Partition function of an Ising spin glass on a wheel of 8 spokes

Spins σ = ±1 on sites a to i have H = −ΣJσσ′ over 16 bonds.
J = 1: af, bc, ef, fg
J = −1: ab, ac, ad, ae, ag, ah, ai, bi, cd, de, gh, hi
Bound ln Z at kT = 2.

Bounds are rounded outwards (lower ones down, upper ones up), and the gaps between them come from the printed numbers.

As a trial state, keep only the tree ac, bc, bi, de, ef, fg, gh, hi. Correlations multiply along it, with t = tanh(1/2) = 0.4621, so the other bonds' J⟨σσ⟩ are: ab via c, t²; ad via cbihgfe, t⁸; ae via cbihgf, −t⁷; af via cbihg, t⁶; ag via cbih, −t⁵; ah via cbi, t⁴; ai via cb, −t³; cd via bihgfe, −t⁷. Gibbs–Bogoliubov adds (t² − t³ + t⁴ − t⁵ + t⁶ − 2t⁷ + t⁸)/T to 9 ln 2 + 8 ln cosh(1/2), so ln Z ≥ 7.270. Retuning the tree's correlations gives 7.302, with ac moving most, to −0.63.

If a random tree contains each bond with probability ρ, then H is the mean of tree models with couplings J/ρ, and convexity bounds ln Z from above. With the two trees
ab, ad, ae, ah, bi, cd, fg, gh
ac, af, ag, ai, bc, de, ef, hi
equally likely, ln Z ≤ 9 ln 2 + 8 ln cosh(1) ≤ 9.709. Over all 2,205 spanning trees, ρ is the effective resistance: 47/105 on ab, ac, ad, ae, af, ag, ah, ai; 58/105 on bc, bi, cd, de, ef, fg, gh, hi. That gives 9.728.

Any n sites can hold Σρ ≤ n − 1, and within that limit the best ρ evens out |J|/ρ. The densest part is the whole graph, with Σ|J| = 16 for eight tree bonds. So ln Z ≤ 9 ln 2 + 8 ln cosh(1) ≤ 9.709, whatever the signs.

Splitting Z by the relative signs of some spins merges them into one, which feels the sum of their fields. Each line bounds one branch's ln Z with its own best ρ, after any constant ΣJσσ′/T among the merged spins.
a = d: field −b − 2c − 2e + f − g − h − i; −1/2 + 8 ln 2 + 7 ln cosh(15/14) ≤ 8.4697
a = −d: field −b + f − g − h − i; 1/2 + 8 ln 2 + 5 ln cosh(9/10) + 2 ln cosh(1/2) ≤ 8.0846
a = d = h: field −b − 2c − 2e + f − 2g − 2i; −1 + 7 ln 2 + 6 ln cosh(7/6) ≤ 7.2485
a = d = −h: field −b − 2c − 2e + f; 7 ln 2 + 4 ln cosh(1) + 2 ln cosh(1/2) ≤ 6.8274
a = −d = h: field −b + f − 2g − 2i; 7 ln 2 + 4 ln cosh(1) + 2 ln cosh(1/2) ≤ 6.8274
a = −d = −h: field −b + f; 1 + 7 ln 2 + 6 ln cosh(1/2) ≤ 6.5728
a = d = h = f: field −b − 2c − e − g − 2i; −1/2 + 6 ln 2 + 3 ln cosh(7/6) + 2 ln cosh(1/2) ≤ 5.598
a = d = h = −f: field −b − 2c − 3e − 3g − 2i; −3/2 + 6 ln 2 + 2 ln cosh(3/2) + 3 ln cosh(7/6) ≤ 6.068
a = d = −h = f: field −b − 2c − e + g; 1/2 + 6 ln 2 + 2 ln cosh(1) + 3 ln cosh(1/2) ≤ 5.887
a = d = −h = −f: field −b − 2c − 3e − g; −1/2 + 6 ln 2 + ln cosh(3/2) + 2 ln cosh(1) + 2 ln cosh(1/2) ≤ 5.623
a = −d = h = f: field −b + e − g − 2i; 1/2 + 6 ln 2 + 2 ln cosh(1) + 3 ln cosh(1/2) ≤ 5.887
a = −d = h = −f: field −b − e − 3g − 2i; −1/2 + 6 ln 2 + ln cosh(3/2) + 2 ln cosh(1) + 2 ln cosh(1/2) ≤ 5.623
a = −d = −h = f: field −b + e + g; 3/2 + 6 ln 2 + 5 ln cosh(1/2) ≤ 6.260
a = −d = −h = −f: field −b − e − g; 1/2 + 6 ln 2 + 5 ln cosh(1/2) ≤ 5.260
The table sums Z over these branches and those of further splits, giving each its own retuned tree for the lower bound. The spins are picked greedily for the upper bound, in an untimed search. Gaps are relative to ln Z − 9 ln 2, which by enumeration is 1.435.
spins merged | ln Z ≥ | ln Z ≤ | gap | time
ad | 7.452 | 8.989 | 107% | 0.08 s
adh | 7.611 | 8.286 | 47% | 0.09 s
adhf | 7.646 | 7.898 | 18% | 0.1 s
adhfb | 7.672 | 7.673 | 0.070% | 0.03 s

Of eight rings of 3 bonds, abi, acd, ade, aef, afg, agh and ahi are frustrated; of eight rings of 4 bonds, abcd and acbi are frustrated. Enumeration gives the levels −8 (×8), −6 (×36), −4 (×76), −2 (×106), … and ln Z = 7.673. Bethe's choice ρ = 1 gives 8.160, which the bounds already show to be too high. At other temperatures, without branching, ln Z is bounded as follows.
T | tree ≥ | exact | reweighted ≤
8 | 6.30 | 6.35 | 6.49
4 | 6.50 | 6.66 | 7.20
1 | 10.16 | 10.68 | 16.84
1/2 | 17.53 | 18.16 | 32.70